Which occupied and virtual blocks of T1 and T2 matter: 6 electrons in 6 orbitals of the molecule CC1(F)OS1 with its C1–C2 bond stretched to 2.45 Å

The molecule C₂H₃FOS (SMILES CC1(F)OS1, with its heavy atoms numbered from the left), with its C1–C2 bond stretched from 1.50 to 2.45 Å. Bond lengths in Å: C2–S 1.78; C1–H7 1.09. We keep 6 electrons in 6 localized RHF/6-31G orbitals, and freeze the other 42. Filled in the mean field: 1 = σ(C1–H7), 2 = σ(C2–S), 3 = σ(C1–C2). Empty: 4 = σ*(C1–C2), 5 = σ*(C2–S), 6 = σ*(C1–H7).

H = Σ h_pq E_pq + ½ Σ (pq|rs)(E_pq E_rs − δ_qr E_ps), where E_pq = a_p†a_q + b_p†b_q, and a and b annihilate up and down electrons. Our bounds are for this finite model, defined by these rounded integrals, with h_pq = h_qp, (pq|rs) = (qp|rs) = (rs|pq) and all others zero. Repulsion integrals under 10 were replaced by their mean field. All energies are in millihartree.
h11 = −2368, h22 = −2188, h33 = −2300, h44 = −1978, h55 = −1629, h66 = −1467, h13 = −46, h14 = −61, h16 = −122, h23 = −136, h24 = 74, h25 = −252, h34 = 61, h35 = −52, h36 = −33, h45 = 13, h46 = −70, h56 = −5
(11|11) = 693, (11|22) = 172, (11|33) = 300, (11|44) = 397, (11|55) = 167, (11|66) = 637, (22|22) = 534, (22|33) = 337, (22|44) = 278, (22|55) = 479, (22|66) = 168, (33|33) = 520, (33|44) = 448, (33|55) = 362, (33|66) = 291, (44|44) = 485, (44|55) = 295, (44|66) = 386, (55|55) = 484, (55|66) = 163, (66|66) = 636
(13|13) = 12, (14|14) = 27, (16|16) = 158, (23|23) = 25, (24|24) = 17, (25|25) = 129, (34|34) = 144, (35|35) = 27, (45|45) = 18, (46|46) = 21
(11|23) = −21, (11|24) = −41, (11|25) = 19, (11|34) = 107, (11|36) = 23, (22|14) = 10, (22|16) = 12, (22|23) = 52, (22|24) = 25, (22|25) = 29, (22|34) = −87, (22|35) = 34, (22|45) = −15, (33|13) = 17, (33|14) = 21, (33|16) = 49, (33|23) = 11, (33|24) = −21, (33|25) = 104, (33|34) = −85, (33|45) = 19, (33|46) = 12, (44|13) = 13, (44|14) = 15, (44|16) = 89, (44|23) = −10, (44|24) = −35, (44|25) = 71, (44|34) = 20, (44|45) = 19, (55|14) = 10, (55|16) = 12, (55|23) = 40, (55|24) = 23, (55|25) = 68, (55|34) = −111, (55|35) = 21, (55|46) = 10, (66|16) = −23, (66|23) = −20, (66|24) = −39, (66|25) = 18, (66|34) = 103, (66|36) = 21
(13|14) = 17, (13|16) = 13, (13|46) = 12, (14|36) = 10, (14|46) = 20, (16|24) = −13, (16|34) = 36, (23|25) = 15, (23|34) = −25, (23|35) = 22, (23|45) = −13, (24|25) = −12, (24|34) = −21, (25|34) = −50, (25|45) = 19, (35|45) = −18, (36|46) = 11

We want the energy E of the lowest singlet to within 0.3, using only some blocks of the three-index conditions. A block takes each factor from one class of the mean field's orbitals: occupied (o), {1,2,3}; virtual (v), {4,5,6}. The variational 2-RDM (two-electron reduced density matrix) lower bound, or bootstrap, is a semidefinite program. Its unknowns are the one- and two-body moments (expectation values), and it minimizes ⟨H⟩ under conditions that the true state meets. The moments that it finds, the minimizer, need not be those of any state. They can be taken real, and averaged over spin rotations. We start with the sum rules ⟨N⟩ = 6, ⟨E_pq N⟩ = 6⟨E_pq⟩ and ⟨S²⟩ = 0, and with ⟨O†O⟩ ≥ 0 for every O that removes two electrons (the P condition), adds two (Q) or moves one (G). At each step we try further conditions, shortlist them, and from that list keep the cheapest that meets the target, or else the cheapest that gains at least half as much as the best. A new block can be a matrix of its own, or share one with other blocks, which adds the entries between them. If it joins the last matrix that we kept, we count only the rise in cost.

For orbital 1, say, α1 = a1†a1, β1 = b1†b1, α1′ = 1 − α1, n1 = E11, m1 = 2 − n1, S1 is its spin, and z1 and d1 project on zero and double occupation. A configuration lists the number of electrons in each orbital. The upper bound comes from a trial state, here the lowest singlet eigenvector, at −8874.597. Its main configurations, with their weights rounded down, are 222000 92.1%, 220200 3.9%, 202020 1.0%, 022002 0.74%, 221100 0.50%, 211200 0.49%. Numbers are computed in floating point unless they are called proved. Proved bounds are rounded outwards. Unproved energies and gains can be off by 1 in their last digit, as we round them so that they add up. Working uses the printed numbers, an expectation value given without working uses the unrounded moments, and a 0 may be a small number rounded.

Step 1. P, Q and G give −8879.229, which leaves a gap of 4.632. We show a few of the moments, rounded, in units of 10⁻⁴. We mostly pick ones that differ a lot from the trial state's, or that a test below depends on.
moment | meaning | trial state | minimizer
m1m3 | holes in σ(C1–H7) times holes in σ(C1–C2) | 37 | 234
m1n4 | holes in σ(C1–H7) times electrons in σ*(C1–C2) | 52 | 236
m1n5 | holes in σ(C1–H7) times electrons in σ*(C2–S) | 6 | 326
m1n6 | holes in σ(C1–H7) times electrons in σ*(C1–H7) | 346 | 425
n5n6 | electrons in σ*(C2–S) times electrons in σ*(C1–H7) | 6 | 309
E61² | a pair from σ(C1–H7) to σ*(C1–H7) | −1789 | −1930
E52E43 | electrons from σ(C2–S) to σ*(C2–S) and from σ(C1–C2) to σ*(C1–C2) | 1255 | 1452
Against the trial state, the minimizer changes the terms of H that move no electrons by +4.66. Among the others, it saves most on moving a pair from σ(C1–H7) to σ*(C1–H7) (−2.22), then two electrons from σ(C2–S) and σ(C1–C2) to σ*(C1–C2) and σ*(C2–S) (−1.97), then a pair from σ(C1–C2) to σ*(C1–C2) (−1.32).
With K = n4 + n5 + n6 electrons excited, ⟨K(K − 1)⟩/⟨K⟩ would be 1 for double excitations alone. It is 1.04 in the trial state and 1.69 in the minimizer, whose excitations come in larger bunches.

To find the numbered tests, we scan thousands of simple three-index inequalities at the minimizer, and pick a few that it breaks, favouring short ones with a large estimated gain.

Erdahl's T2 condition is ⟨O†O + OO†⟩ ≥ 0 for any sum O of products of a creator followed by two annihilators. The three-body terms cancel.
(1) This tests the amplitude for moving two electrons from σ(C1–H7) and σ*(C1–C2) to σ(C1–C2) and σ*(C1–H7) with the T2 operators u = E36a1, v = E31a6 and w = E46a6, writing (u,v) for ⟨u†v + vu†⟩.
(u,u) = ⟨m1 − ½ m1m3 − ½ m1n6 + ½ m3n6 − 2 S3·S6⟩ = 228 − ½(234) − ½(425) + ½(120) − 2(10) = −61.5, which is already impossible
(v,v) = ⟨m1 − ½ m1m3 − ½ m1n6 + ½ m3n6 − 2 S1·S3⟩ = 228 − ½(234) − ½(425) + ½(120) − 2(−14) = −13.5, which is already impossible
(w,w) = ⟨½ n4 + d6 − ½ n4n6⟩ = ½(1096) + 101 − ½(101) = 598.5
(u,v) = ⟨−½ m1 + ¼ m1m3 + ¼ m1n6 − ¼ m3n6 + S1·S3 − S1·S6 + S3·S6⟩ = −½(228) + ¼(234) + ¼(425) − ¼(120) + (−14) − (−6) + 10 = 22.75
(u,w) = ⟨−½ E31E64 − ½ E61E34⟩ = −½(−348) − ½(206) = 71
(v,w) = ⟨½ E31E64⟩ = ½(−348) = −174
For O = 3u − 2v − w, (O,O) = 9(−61.5) + 4(−13.5) + 598.5 − 12(22.75) − 6(71) + 4(−174) = −1404, which is impossible. The trial state gives 374.

T1 is like T2, but for products of three annihilators.
(2) This tests the spins and occupations of σ(C1–H7), σ*(C1–C2) and σ*(C1–H7) with the T1 operators u = a1a4b6 and v = a1b4a6.
(u,u) = ⟨α1α4β6 + α1′α4′β6′⟩ = ⟨½ m1 − ¼ m1n4 − ¼ m1n6 + ¼ n4n6 + ⅓ S1·S4 − ⅓ S1·S6 − ⅓ S4·S6⟩ = ½(228) − ¼(236) − ¼(425) + ¼(101) + ⅓(16) − ⅓(−6) − ⅓(−18) ≈ −12.7, which is already impossible
(v,v) = ⟨α1β4α6 + α1′β4′α6′⟩ = ⟨½ m1 − ¼ m1n4 − ¼ m1n6 + ¼ n4n6 − ⅓ S1·S4 + ⅓ S1·S6 − ⅓ S4·S6⟩ = ½(228) − ¼(236) − ¼(425) + ¼(101) − ⅓(16) + ⅓(−6) − ⅓(−18) ≈ −27.3, which is already impossible
(u,v) = ⟨−a4†b6†b4a6⟩ = ⟨⅔ S4·S6⟩ = ⅔(−18) = −12
For O = u + v, (O,O) = −12.7 + (−27.3) + 2(−12) = −64, which is impossible. The trial state gives 3.8.

A condition's cost is its number of Lagrange multipliers: one for an equation or inequality, and r(r + 1)/2 for each spin block with r rows, which makes 2034 for P, Q and G. Its least eigenvalue is that of its matrix at the current minimizer, in the moments' units, with a row for each distinct product of operators. Its gain is the rise in the bound when we add it and solve again.
condition | cost | least eigenvalue | gain
T1 on ooo | 37 | 9287 | 0.000
T1 on oov | 423 | −57 | 1.738
T1 on ovv | 423 | −53 | 1.680
T1 on vvv | 37 | 9295 | 0.000
T2 on o†oo | 423 | −20 | 0.040
T2 on o†ov | 1863 | −48 | 1.610
T2 on o†vv | 423 | 9250 | 0.000
T2 on v†oo | 423 | 9253 | 0.000
T2 on v†ov | 1863 | −51 | 1.403
T2 on v†vv | 423 | −15 | 0.047
We keep T1 on oov, and the gap falls to 2.894.

Step 2.
moment | meaning | trial state | minimizer
z1 | σ(C1–H7) empty | 84 | 96
m1n4 | holes in σ(C1–H7) times electrons in σ*(C1–C2) | 52 | 170
m1n5 | holes in σ(C1–H7) times electrons in σ*(C2–S) | 6 | 185
n5n6 | electrons in σ*(C2–S) times electrons in σ*(C1–H7) | 6 | 175
E52E43 | electrons from σ(C2–S) to σ*(C2–S) and from σ(C1–C2) to σ*(C1–C2) | 1255 | 1462
⟨K(K − 1)⟩/⟨K⟩ is 1.49, against 1.04 in the trial state.

(3) This tests the amplitude for moving two electrons from σ(C1–H7) and σ*(C1–C2) to σ(C1–C2) and σ*(C1–H7) with the T1 operators u = a1b4a6 and v = a3a6b6.
(u,u) = ⟨α1β4α6 + α1′β4′α6′⟩ = ⟨½ m1 − ¼ m1n4 − ¼ m1n6 + ¼ n4n6 − ⅓ S1·S4 + ⅓ S1·S6 − ⅓ S4·S6⟩ = ½(212) − ¼(170) − ¼(391) + ¼(140) − ⅓(15) + ⅓(−8) − ⅓(−8) = −4.25, which is already impossible
(v,v) = ⟨α3α6β6 + α3′α6′β6′⟩ = ⟨½ m3 + d6 − ½ m3n6⟩ = ½(1039) + 92 − ½(169) = 527
(u,v) = ⟨−a3†b6†b4a1⟩ = ⟨−⅓ E31E64 − ⅙ E61E34⟩ = −⅓(−330) − ⅙(208) ≈ 75
For O = 7u − v, (O,O) = 49(−4.25) + 527 − 14(75) ≈ −731, which is impossible. The trial state gives 237.

(4) This tests the amplitude for moving an electron from σ(C1–C2) to σ*(C1–C2) with the T2 operators u = b1†a1a3, v = b1†a1a4 and w = b4†a3a4.
(u,u) = ⟨α1β1′α3 + α1′β1α3′⟩ = ⟨½ m1 − z1 + ⅔ S1·S3⟩ = ½(212) − 96 + ⅔(−18) = −2, which is already impossible
(v,v) = ⟨α1β1′α4 + α1′β1α4′⟩ = ⟨½ m1 − z1 + ⅔ S1·S4⟩ = ½(212) − 96 + ⅔(15) = 20
(w,w) = ⟨α3α4β4′ + α3′α4′β4⟩ = ⟨½ n4 − d4 + ⅔ S3·S4⟩ = ½(1092) − 491 + ⅔(−74) ≈ 5.7
(u,v) = ⟨−a4†a3α1′ + a4†a3β1′⟩ = ⟨⅙ E43m1 − ⅓ E41E13⟩ = ⅙(15) − ⅓(−25) ≈ 10.8
(u,w) = ⟨a1†b4†b1a4⟩ = ⟨−⅔ S1·S4⟩ = −⅔(15) = −10
(v,w) = ⟨−a1†b4†b1a3⟩ = ⟨⅙ E43m1 − ⅓ E41E13⟩ = ⅙(15) − ⅓(−25) ≈ 10.8
For O = 2u − v + w, (O,O) = 4(−2) + 20 + 5.7 − 4(10.8) + 4(−10) − 2(10.8) ≈ −87, which is impossible. The trial state gives 18.7.

From here on we list a block on its own only if its least eigenvalue is negative, and among the six lowest for single blocks. We try only a few shared matrices: up to five that add a block to the last matrix that we kept and, from step 3, up to two that pair new blocks of the other type, T1 or T2. Where there are more to choose from, we compare their least eigenvalues, and favour low ones. We solve with 12 conditions, and list 7.
condition | cost | least eigenvalue | gain
T1 on ovv | 423 | −28 | 0.625
T2 on o†oo | 423 | −3.8 | 0.037
T2 on o†ov | 1863 | −20 | 0.296
T2 on v†ov | 1863 | −20 | 0.503
T1 on oov and ooo in one matrix | 262 | −6.3 | 0.113
T1 on oov and ovv in one matrix | 1233 | −36 | 1.513
T1 on oov and vvv in one matrix | 262 | −33 | 0.689
We keep T1 on oov and ovv in one matrix, and the gap falls to 1.381.

Step 3. The unit is now 10⁻⁵.
moment | meaning | trial state | minimizer
m1n5 | holes in σ(C1–H7) times electrons in σ*(C2–S) | 58 | 871
m2n5 | holes in σ(C2–S) times electrons in σ*(C2–S) | 5338 | 5562
m3n5 | holes in σ(C1–C2) times electrons in σ*(C2–S) | 894 | 1141
n5n6 | electrons in σ*(C2–S) times electrons in σ*(C1–H7) | 57 | 765
E52E43 | electrons from σ(C2–S) to σ*(C2–S) and from σ(C1–C2) to σ*(C1–C2) | 12549 | 13967

(5) This tests the amplitude for moving two electrons from σ(C2–S) and σ(C1–C2) to σ*(C1–C2) with the T1 operators u = a2b3a5, v = b3a4a5 and w = a4b4a5.
(u,u) = ⟨α2β3α5 + α2′β3′α5′⟩ = ⟨½ n5 + ¼ m2m3 − ¼ m2n5 − ¼ m3n5 − ⅓ S2·S3 + ⅓ S2·S5 − ⅓ S3·S5⟩ = 265
(v,v) = ⟨β3α4α5 + β3′α4′α5′⟩ = ⟨½ m3 − ¼ m3n4 − ¼ m3n5 + ¼ n4n5 − ⅓ S3·S4 − ⅓ S3·S5 + ⅓ S4·S5⟩ = 553
(w,w) = ⟨α4β4α5 + α4′β4′α5′⟩ = ⟨1 − n4 − ½ n5 + d4 + ½ n4n5⟩ = 92974
(u,v) = ⟨a4†a2β3′ − a4†a2α5⟩ = ⟨⅓ E42m3 − ⅙ E42n5 − ⅙ E43E32 + ⅙ E52E45⟩ = 180
(u,w) = ⟨a4†b4†b3a2⟩ = ⟨½ E42E43⟩ = 4912
(v,w) = ⟨b4†b3 − b4†b3α4 − b4†b3α5⟩ = ⟨½ E43 − ½ E43n4 − ⅓ E43n5 − ⅙ E53E45⟩ = 5004
For O = 15u + 4v − w, (O,O) = 225(265) + 16(553) + 92974 + 120(180) − 30(4912) − 8(5004) = −4345, which is impossible. The trial state gives 4058.

We solve with 12 conditions, and list 6.
condition | cost | least eigenvalue | gain
T2 on o†ov | 1863 | −16 | 0.015
T2 on v†ov | 1863 | −15 | 0.015
T1 on oov, ovv and ooo in one matrix | 487 | −103 | 0.327
T1 on oov, ovv and vvv in one matrix | 487 | −117 | 0.436
T2 on o†ov and v†oo in one matrix | 3987 | −57 | 0.134
T2 on o†vv and v†ov in one matrix | 3987 | −57 | 0.218
The last addition has cut the gain of T2 on o†ov from 0.296 to 0.015. We keep T1 on oov, ovv and vvv in one matrix, and the gap falls to 0.945.

Step 4. The unit is now 10⁻⁴.
moment | meaning | trial state | minimizer
m1m2 | holes in σ(C1–H7) times holes in σ(C2–S) | 10 | 61
m1n5 | holes in σ(C1–H7) times electrons in σ*(C2–S) | 6 | 61
n5n6 | electrons in σ*(C2–S) times electrons in σ*(C1–H7) | 6 | 52
E52E43 | electrons from σ(C2–S) to σ*(C2–S) and from σ(C1–C2) to σ*(C1–C2) | 1255 | 1374
E61E43 | electrons from σ(C1–H7) to σ*(C1–H7) and from σ(C1–C2) to σ*(C1–C2) | −624 | −715
Against the trial state, the minimizer changes the terms of H that move no electrons by +1.74. Among the others, it saves most on moving two electrons from σ(C2–S) and σ(C1–C2) to σ*(C1–C2) and σ*(C2–S) (−1.19), then two electrons from σ(C1–H7) and σ(C1–C2) to σ*(C1–C2) and σ*(C1–H7) (−0.68).

We solve with 10 conditions, and list 5.
condition | cost | least eigenvalue | gain
T2 on o†ov | 1863 | −0.60 | 0.004
T2 on v†ov | 1863 | 0 | 0.000
T1 on oov, ovv, vvv and ooo in one matrix | 552 | −3.2 | 0.108
T2 on o†ov and v†ov in one matrix | 7371 | −4.1 | 0.068
T2 on o†vv and v†ov in one matrix | 3987 | −1.5 | 0.021
We keep T1 on oov, ovv, vvv and ooo in one matrix, and the gap falls to 0.837.

Step 5.
moment | meaning | trial state | minimizer
m1m2 | holes in σ(C1–H7) times holes in σ(C2–S) | 10 | 62
m1n5 | holes in σ(C1–H7) times electrons in σ*(C2–S) | 6 | 57
m2n6 | holes in σ(C2–S) times electrons in σ*(C1–H7) | 10 | 58
E52E43 | electrons from σ(C2–S) to σ*(C2–S) and from σ(C1–C2) to σ*(C1–C2) | 1255 | 1359
E61E43 | electrons from σ(C1–H7) to σ*(C1–H7) and from σ(C1–C2) to σ*(C1–C2) | −624 | −716

We solve with 8 conditions, and list 3.
condition | cost | least eigenvalue | gain
T2 on v†ov | 1863 | −0.35 | 0.002
T2 on o†ov and v†ov in one matrix | 7371 | −4.4 | 0.057
T2 on o†vv and v†ov in one matrix | 3987 | −1.2 | 0.015
We keep T2 on o†ov and v†ov in one matrix, and the gap falls to 0.780.

Step 6.
moment | meaning | trial state | minimizer
m1m2 | holes in σ(C1–H7) times holes in σ(C2–S) | 10 | 82
m1n5 | holes in σ(C1–H7) times electrons in σ*(C2–S) | 6 | 77
m2n6 | holes in σ(C2–S) times electrons in σ*(C1–H7) | 10 | 81
E52E43 | electrons from σ(C2–S) to σ*(C2–S) and from σ(C1–C2) to σ*(C1–C2) | 1255 | 1358
E61E43 | electrons from σ(C1–H7) to σ*(C1–H7) and from σ(C1–C2) to σ*(C1–C2) | −624 | −711

We solve with 8 conditions, and list 4.
condition | cost | least eigenvalue | gain
T2 on o†ov, v†ov and o†oo in one matrix | 3825 | −2.1 | 0.059
T2 on o†ov, v†ov and o†vv in one matrix | 3825 | −8.9 | 0.226
T2 on o†ov, v†ov and v†oo in one matrix | 3825 | −6.6 | 0.171
T2 on o†ov, v†ov and v†vv in one matrix | 3825 | −2.7 | 0.068
We keep T2 on o†ov, v†ov and o†vv in one matrix, and the gap falls to 0.554.

Step 7.
moment | meaning | trial state | minimizer
m1m2 | holes in σ(C1–H7) times holes in σ(C2–S) | 10 | 32
m2n6 | holes in σ(C2–S) times electrons in σ*(C1–H7) | 10 | 34
n5n6 | electrons in σ*(C2–S) times electrons in σ*(C1–H7) | 6 | 27
E52E43 | electrons from σ(C2–S) to σ*(C2–S) and from σ(C1–C2) to σ*(C1–C2) | 1255 | 1342
E61E43 | electrons from σ(C1–H7) to σ*(C1–H7) and from σ(C1–C2) to σ*(C1–C2) | −624 | −670
Against the trial state, the minimizer changes the terms of H that move no electrons by +1.14. Among the others, it saves most on moving two electrons from σ(C2–S) and σ(C1–C2) to σ*(C1–C2) and σ*(C2–S) (−0.87), then two electrons from σ(C1–H7) and σ(C1–C2) to σ*(C1–C2) and σ*(C1–H7) (−0.37).

We solve with 6 conditions, and list 3.
condition | cost | least eigenvalue | gain
T2 on o†ov, v†ov, o†vv and o†oo in one matrix | 4635 | −4.5 | 0.225
T2 on o†ov, v†ov, o†vv and v†oo in one matrix | 4635 | −5.7 | 0.133
T2 on o†ov, v†ov, o†vv and v†vv in one matrix | 4635 | −5.8 | 0.119
We keep T2 on o†ov, v†ov, o†vv and o†oo in one matrix, and the gap falls to 0.329.

We stop here, at our limit of seven steps.

T2′ extends T2 by letting each of its two squares add its own single annihilators, on any of the same orbitals, to O.
These seven additions cost 18526, and fall short of the target. Leaving out each matrix in turn would lose 0.110 and 0.508. For comparison, P, Q and G would leave 0.837 with all of T1 at a cost of 2695, or 0.065 with all of T2′ at a cost of 30201.

For the conditions that we kept, the Lagrange multipliers write H as a constant plus terms with nonnegative expectation values (a sum-of-squares certificate, too long to print). Rounding them and the trial state, checking in exact arithmetic and rounding the result outwards proves −8874.927 ≤ E ≤ −8874.597.
Evaluating the certificate in the trial state shows where the remaining gap is, rounded so as to add up: 0.017 in P, 0.015 in Q, 0.139 in G, 0.028 in T1 on oov, ovv, vvv and ooo in one matrix and 0.130 in T2 on o†ov, v†ov, o†vv and o†oo in one matrix.